Casimir bounds for Mn₁₅ as a triangle between two hexagons

Sites 1, 3, 5, 7, 9, 11, 13, 14, 15 are Mn³⁺ (s = 2); sites 2, 4, 6, 8, 10, 12 are Mn⁴⁺ (s = 3/2). H = Σ J Sᵢ·Sⱼ over 24 bonds (model values, cm⁻¹):
J = 40 on 2–13, 4–14, 6–15, 8–13, 10–14, 12–15
J = 30 on 1–2, 3–4, 5–6, 7–8, 9–10, 11–12
J = 20 on 1–6, 2–3, 4–5, 7–12, 8–9, 10–11
J = 6 on 1–3, 1–5, 3–5, 7–9, 7–11, 9–11
Bound E₀, the lowest of its 8.0×10⁹ energies, by splitting H into solvable pieces.

Bounds, including those in the coupled state's steps, are rounded outwards (lower ones down, upper ones up). Gaps, the slack and its shares come from the printed numbers.

If H is a sum of pieces, E₀ is at least the sum of their lowest eigenvalues. S(A) sums the spins on the sites A, so S(A)² = Σ s(s+1) + 2Σ Sᵢ·Sⱼ. Two such spins of sizes a and b, coupled to c (written a ⊗ b → c), have S(A)·S(B) = [c(c+1) − a(a+1) − b(b+1)]/2. Images are under the 6 symmetries generated by (1 3 5)(2 4 6)(7 9 11)(8 10 12)(13 14 15) and (1 7)(2 8)(3 9)(4 10)(5 11)(6 12).

Minimizing each bond, E₀ ≥ −6×30×(3/2)×(2 + 1) − 6×6×2×(2 + 1) − 6×20×(3/2)×(2 + 1) − 6×40×(3/2)×(2 + 1) = −2646. That would need S₁·S(2,3,5,6) = −2×4.5 − 2×6 = −21, below its minimum −16.

A star is a site with some of its neighbours. A linear program shares the couplings among stars:
  3 S₁·S(2,3,5) ≥ −3×2×(11/2 + 1) = −39 [6 images]
  20 S₂·S(1,3,13) ≥ −20×(3/2)×(6 + 1) = −210 [6 images]
  7 S₂·S(1,13) ≥ −7×(3/2)×(4 + 1) = −52.5; likewise S₄·S(3,14), S₆·S(5,15), S₈·S(7,13), S₁₀·S(9,14) and S₁₂·S(11,15)
  13 S₁₃·S(2,8) ≥ −13×2×(3 + 1) = −104; likewise S₁₄·S(4,10) and S₁₅·S(6,12)
Pairs in several pieces get their full J: 20 + 7 + 3 = 30 on 1–2; 2×3 = 6 on 1–3; 20 + 13 + 7 = 40 on 2–13 (and pairs equivalent by symmetry). So E₀ ≥ −6×39 − 6×210 − 6×52.5 − 3×104 = −2121. No weights do better: ⟨Sᵢ·Sⱼ⟩ = −3.5 on 1–2, 3–4, 5–6, 7–8, 9–10, 11–12; −4.75 on 1–3, 1–5, 3–5, 7–9, 7–11, 9–11; −3 on 1–6, 2–3, 4–5, 7–12, 8–9, 10–11; −4 on 2–13, 4–14, 6–15, 8–13, 10–14, 12–15 obeys all such inequalities at this energy. But it makes S(1,3,5)² = 18 + 2×(−3×4.75) = −10.5, below its minimum 0.

Adding triangles:
  14 S₂·S(1,3,13) ≥ −14×(3/2)×(6 + 1) = −147 [6 images]
  3 S(1,2,3)² ≥ 3×(1/2)×(3/2) = 2.25; likewise S(1,5,6)², S(3,4,5)², S(7,8,9)², S(7,11,12)² and S(9,10,11)²
  10 S₂·S(1,13) ≥ −10×(3/2)×(4 + 1) = −75; likewise S₄·S(3,14), S₆·S(5,15), S₈·S(7,13), S₁₀·S(9,14) and S₁₂·S(11,15)
  16 S₁₃·S(2,8) ≥ −16×2×(3 + 1) = −128; likewise S₁₄·S(4,10) and S₁₅·S(6,12)
Pairs in several pieces get their full J: 14 + 10 + 6 = 30 on 1–2; 14 + 6 = 20 on 1–6; 16 + 14 + 10 = 40 on 2–13 (and pairs equivalent by symmetry). Subtract the squares' s(s+1) terms, 18×3.75 + 36×6 = 283.5. So E₀ ≥ −6×147 + 6×2.25 − 6×75 − 3×128 − 283.5 = −1986. Bicliques such as S(1,3)·S(2,5) gain nothing.

S(A)², S(B)² and S(A)·S(B) commute, so mixed pieces are solvable too, bonded or not:
  24 S₂·S(1,3,13) + 3 S(1,3,13)² is least at 3/2 ⊗ 6 → 9/2: 24×(−10.5) + 3×42 = −126 [6 images]
  −4 S₁·S(6,15) + 2.7 S(6,15)² is least at 2 ⊗ 1/2 → 5/2: −4×1 + 2.7×0.75 = −1.975 [6 images]
  6 S₂·S(1,13) − 3 S(1,13)² is least at 3/2 ⊗ 4 → 5/2: 6×(−7.5) − 3×20 = −105 [6 images]
  4.6 S₁₃·S(2,8) ≥ −4.6×2×(3 + 1) = −36.8; likewise S₁₄·S(4,10) and S₁₅·S(6,12)
  −2 S₁·S₁₅ ≥ −2×2×2 = −8; likewise S₃·S₁₃, S₅·S₁₄, S₇·S₁₅, S₉·S₁₃ and S₁₁·S₁₄
Pairs in several pieces get their full J: 24 + 6 = 30 on 1–2; 24 − 4 = 20 on 1–6; 6 − 6 = 0 on 1–13; 6 − 2 − 4 = 0 on 1–15; 24 + 6 + 5.4 + 4.6 = 40 on 2–13 (and pairs equivalent by symmetry). Subtract the squares' s(s+1) terms, 16.2×3.75 + 34.2×6 = 265.95. So E₀ ≥ −6×126 − 6×1.975 − 6×105 − 3×36.8 − 6×8 − 265.95 = −1822.2.

Any state's mean energy bounds E₀ from above. A collinear state with 2, 4, 6, 8, 10, 12 down frustrates 1–3, 1–5, 3–5, 7–9, 7–11, 9–11 and gives −6×120 − 6×90 − 6×60 + 6×24 = −1476. In a coupled state Sᵢ acts as gᵢS(A) (projection theorem), with g = 1 at first. Joining A to B adds the energy K times the product S(A)·S(B), where K = Σ J gᵢgⱼ over the bonds between them:
  Align S(1,5) to 4: g = 1/2, inner bonds 6×4 = 24.
  Align S(2,10) to 3: g = 1/2.
  Align S(3,14) to 4: g = 1/2.
  Align S(7,9,13) to 6: g = 1/3, inner bonds 6×4 = 24.
  Align S(11,15) to 4: g = 1/2.
  S(11,15) with S₁₂, 4 ⊗ 3/2 → 5/2: product (8.75 − 20 − 3.75)/2 = −7.5, K = 30×(1/2) + 40×(1/2) = 35, energy −262.5; g scales by (20 − 7.5)/8.75 = 10/7 and −3/7.
  S(1,5) with S(11,12,15), 4 ⊗ 5/2 → 13/2: product (48.75 − 20 − 8.75)/2 = 10, K = 0, energy 0; g scales by (20 + 10)/48.75 = 8/13 and 5/13.
  S(1,5,11,12,15) with S₆, 13/2 ⊗ 3/2 → 5: product (30 − 48.75 − 3.75)/2 = −11.25, K = 20×(4/13) + 30×(4/13) + 40×(25/91) = 2400/91, energy −27000/91; g scales by (48.75 − 11.25)/30 = 5/4 and −1/4.
  S(1,5,6,11,12,15) with S(3,14), 5 ⊗ 4 → 9: product (90 − 30 − 20)/2 = 20, K = 2×6×(5/13)×(1/2) = 30/13, energy 600/13; g scales by (30 + 20)/90 = 5/9 and 4/9.
  S(1,3,5,6,11,12,14,15) with S₄, 9 ⊗ 3/2 → 15/2: product (63.75 − 90 − 3.75)/2 = −15, K = 30×(2/9) + 20×(25/117) + 40×(2/9) = 2320/117, energy −11600/39; g scales by (90 − 15)/63.75 = 20/17 and −3/17.
  S(7,9,13) with S₈, 6 ⊗ 3/2 → 9/2: product (24.75 − 42 − 3.75)/2 = −10.5, K = 30×(1/3) + 20×(1/3) + 40×(1/3) = 30, energy −315; g scales by (42 − 10.5)/24.75 = 14/11 and −3/11.
  S(1,3,4,5,6,11,12,14,15) with S(7,8,9,13), 15/2 ⊗ 9/2 → 12: product (156 − 63.75 − 24.75)/2 = 33.75, K = 2×6×(3125/13923)×(14/33) + 20×(−625/4641)×(14/33) = 0, energy 0; g scales by (63.75 + 33.75)/156 = 5/8 and 3/8.
  S(1,3…9,11…15) with S(2,10), 12 ⊗ 3 → 9: product (90 − 156 − 12)/2 = −39, K = 30×(625/3978)×(1/2) + 20×(25/153)×(1/2) + 30×(7/44)×(1/2) + 20×(15625/111384)×(1/2) + 40×(7/44)×(1/2) + 40×(25/153)×(1/2) > 14.2296, energy < −554.95.
So E₀ ≤ 2×24 − 262.5 − 27000/91 + 600/13 − 11600/39 − 315 − 554.95 < −1632.4, with S = 9.

method | certified E₀ | relative gap to −1729.7
24 bonds | ≥ −2646.0 | 53%
+ 93 stars | ≥ −2121.0 | 23%
+ 8 triangles | ≥ −1986.0 | 15%
+ 6 bicliques | ≥ −1986.0 | 15%
27 pieces as above | ≥ −1822.2 | 5.3%
best mixed pieces found on pairs, ≤ 6 connected sites, stars or bicliques (0.3 s) | ≥ −1822.1 | 5.3%
SDP, ⟨O†O⟩ ≥ 0 for O linear in the spins (19 moments, <0.1 s) | ≥ −2345.5 | 36%
SDP, O quadratic (962 moments, 4 s) | ≥ −1734.6 | 0.28%
collinear | ≤ −1476.0 | 15%
coupled | ≤ −1632.4 | 5.6%
matrix-product state (80 multiplets kept, S = 9, 6 s) | ≤ −1729.7 | 0

Uncertified ⟨Sᵢ·Sⱼ⟩, averaged over images, in the matrix-product state (coupled state in brackets): −3.52 (−3.37) on 1–2, 3.74 (3.69) on 1–3, −3.08 (−3.00) on 1–6, −3.58 (−3.33) on 2–13. The last split's slack, −1729.7 + 1822.2 = 92.5, divides among its pieces by how far their means in that state (from unrounded correlations) exceed their minima:
piece | mean | minimum | share with images
−4 S₁·S(6,15) + 2.7 S(6,15)² | 4.8 | −1.975 | 44%
6 S₂·S(1,13) − 3 S(1,13)² | −101.3 | −105 | 24%
24 S₂·S(1,3,13) + 3 S(1,3,13)² | −123.75 | −126 | 15%
4.6 S₁₃·S(2,8) | −33.0 | −36.8 | 12%
−2 S₁·S₁₅ | −7.25 | −8 | 5%